LiH³⁺ at a bond length of 2 in a trap, lowest π state: from a local energy fitted at a few configurations to a proof

An electron moves around two fixed nuclei on the z axis: A, of charge 3, at z = −1, and B, of charge 1, at z = 1. Its distances are a from A, b from B and r from the origin. A harmonic trap of frequency 4 is centred on the origin. E is the lowest level with angular momentum 1 about the z axis. In atomic units, without the constant Coulomb energy between A and B,
  H = −∇²/2 + V, with V = −3/a − 1/b + 8r².
A large variational calculation gives E ≈ 6.38263 (computed). The task is to prove a lower bound without a basis set.

Use the prolate spheroidal coordinates λ = (a + b)/2 and μ = (a − b)/2, and let p = λ² − μ², so that λ ≥ 1, −1 ≤ μ ≤ 1 and V = 8(−1 + λ² + μ²) − 4λ/p + 2μ/p. The lowest state is unique and has no nodes beyond those that its symmetry forces, so it is χ times a function of λ and μ, where χ = x + iy. As ∇²χ = 0, ∇²(χf) = χΔf, where Δf = ∇²f + 2∇χ·∇f/χ. Then
  |∇λ|² = (λ² − 1)/p, |∇μ|² = (1 − μ²)/p, ∇λ·∇μ = 0, Δλ = 4λ/p, Δμ = −4μ/p.

The local energy of φ = χ exp(−S) is
  W = Hφ/φ = V + ΔS/2 − |∇S|²/2.
For any state ψ of this form, integration by parts gives ⟨ψ|H − W|ψ⟩ = ∫|∇ψ − ψ∇φ/φ|²/2 ≥ 0, so E ≥ inf W (Barta's inequality). Here S must be finite inside the region. It may have cusps, but no kink across a surface, which would add a delta function to W. It is easy to choose the coefficients that maximize the lowest W on a sample of configurations, but that proves nothing, since the optimum tends to push W down wherever it is not sampled. So minimize W numerically to find a counterexample, a simple configuration where W is lower, add it to the sample, and optimize again. The coefficients are rounded one at a time, optimizing the rest again. Rounding can lower W a little. The final bound is a round number just below inf W, and its gap to E comes from the printed numbers. Where W can diverge, the constraint is that its leading coefficient is not negative. Limits are for ε → 0⁺.

Take S = αλ + βμ + γ ln(4 − μ) + δλ², for which
  W = δ(λ² − 1)/p + 8(−1 + λ² + μ²) + 2(α − 2)λ/p + 2(1 − β)μ/p + 4δλ²/p + 2γμ/(p(4 − μ)) − γ(1 − μ²)/(2p(4 − μ)²) − (α + 2δλ)²(λ² − 1)/(2p) − (1 − μ²)(β − γ/(4 − μ))²/(2p).
The last two terms of S were picked by scanning about 50 simple ones, with constants sized from the variational wave function. That scan already optimized S over all configurations, and proved E ≥ 6.02 with
  S = 0.69λ − 8.95μ − 37.3 ln(4 − μ) + 1.9λ².
Here the coefficients are found again from a sample, and the known optimum's gap to E sets how finely to round, and when to stop.

Begin with a sample of typical configurations, drawn at random from the variational wave function and moved to the nearest points of a coarse grid:
  λ = 1.4, μ = 0 (in the midplane): W ≈ 4.823 + 1.429α − 0.01594γ + 4.49δ − (0.4949α + 1.386δ)² − (0.5051β − 0.1263γ)²
  λ = 1.1, μ = 0 (in the midplane): W ≈ −1.956 + 1.818α − 0.02583γ + 4.174δ − (0.2946α + 0.6481δ)² − (0.6428β − 0.1607γ)²
  λ = 1.04, μ = 0 (in the midplane): W ≈ −3.193 + 1.923α − 0.02889γ + 4.075δ − (0.1942α + 0.404δ)² − (0.6799β − 0.17γ)²
  λ = 1.2, μ = 0.5 (0.70 from B): W ≈ 2.327 + 2.017α − 0.8403β + 0.2144γ + 5.21δ − (0.43α + 1.032δ)² − (0.5614β − 0.1604γ)²
  λ = 1.2, μ = 0 (in the midplane): W ≈ 0.1867 + 1.667α − 0.0217γ + 4.306δ − (0.3909α + 0.9381δ)² − (0.5893β − 0.1473γ)²

Round 1. The best coefficients for the sample are about δ = 1.97, γ = −110, β = −28.84 and α = 0.33, and the lowest W in it is then 7.07. That is above the computed E, so W must be lower somewhere else.
A counterexample is λ = 1, μ = ε − 1 (at A), where
  εW → α + β − γ/5 + 2δ − 3.
With these coefficients that is −5.6, so W → −∞. Add it to the sample.

Round 2. The best coefficients for the sample are about δ = 1.9, γ = −42, β = −9.88 and α = 0.68, and the lowest W in it is then 6.08.
A counterexample is λ = 1 + ε, μ = 1 (at B), where
  εW → α − β + γ/3 + 2δ − 1.
With these coefficients that is −0.64, so W → −∞. Add it to the sample.

Round 3. The best coefficients for the sample are about δ = 1.9, γ = −37, β = −8.88 and α = 0.68, and the lowest W in it is then 6.05.
A counterexample is λ = 1, μ = −0.1 (between A and B, 0.90 from A), where
  W ≈ −4.162 + 2.02α + 0.202β − 0.07902γ + 4.04δ − (0.7071β − 0.1725γ)².
With these coefficients that is 6.01. Add it to the sample.

Round 4. The best coefficients for the sample are about δ = 1.87, γ = −37.5, β = −9 and α = 0.76, and the lowest W in it is then 6.06.
A counterexample is λ = 1.2, μ = −1 (on the axis, 0.20 from A), where
  W = −0.5α² − 2.4αδ − 2.88δ² + 60α/11 + 50β/11 − 10γ/11 + 155δ/11 − 1082/275.
With these coefficients that is 5.97. Add it to the sample.

Round 5. The best coefficients for the sample are about δ = 1.87, γ = −37, β = −8.88 and α = 0.76, and the lowest W in it is then 6.05.
No configuration is much lower now. With S = 0.76λ − 8.88μ − 37 ln(4 − μ) + 1.87λ², the inequality W ≥ 6.01, with its denominators cleared, was verified rigorously for all configurations by Bernstein subdivision. That proves E ≥ 6.01, which leaves a gap of 0.37 to the computed E. This bound is worse than the 6.02 that the scan had already proved. Without rounding, the lowest W in the sample could reach 6.06 (computed). So no coefficients can give more than about that, and the rest of the gap needs more terms.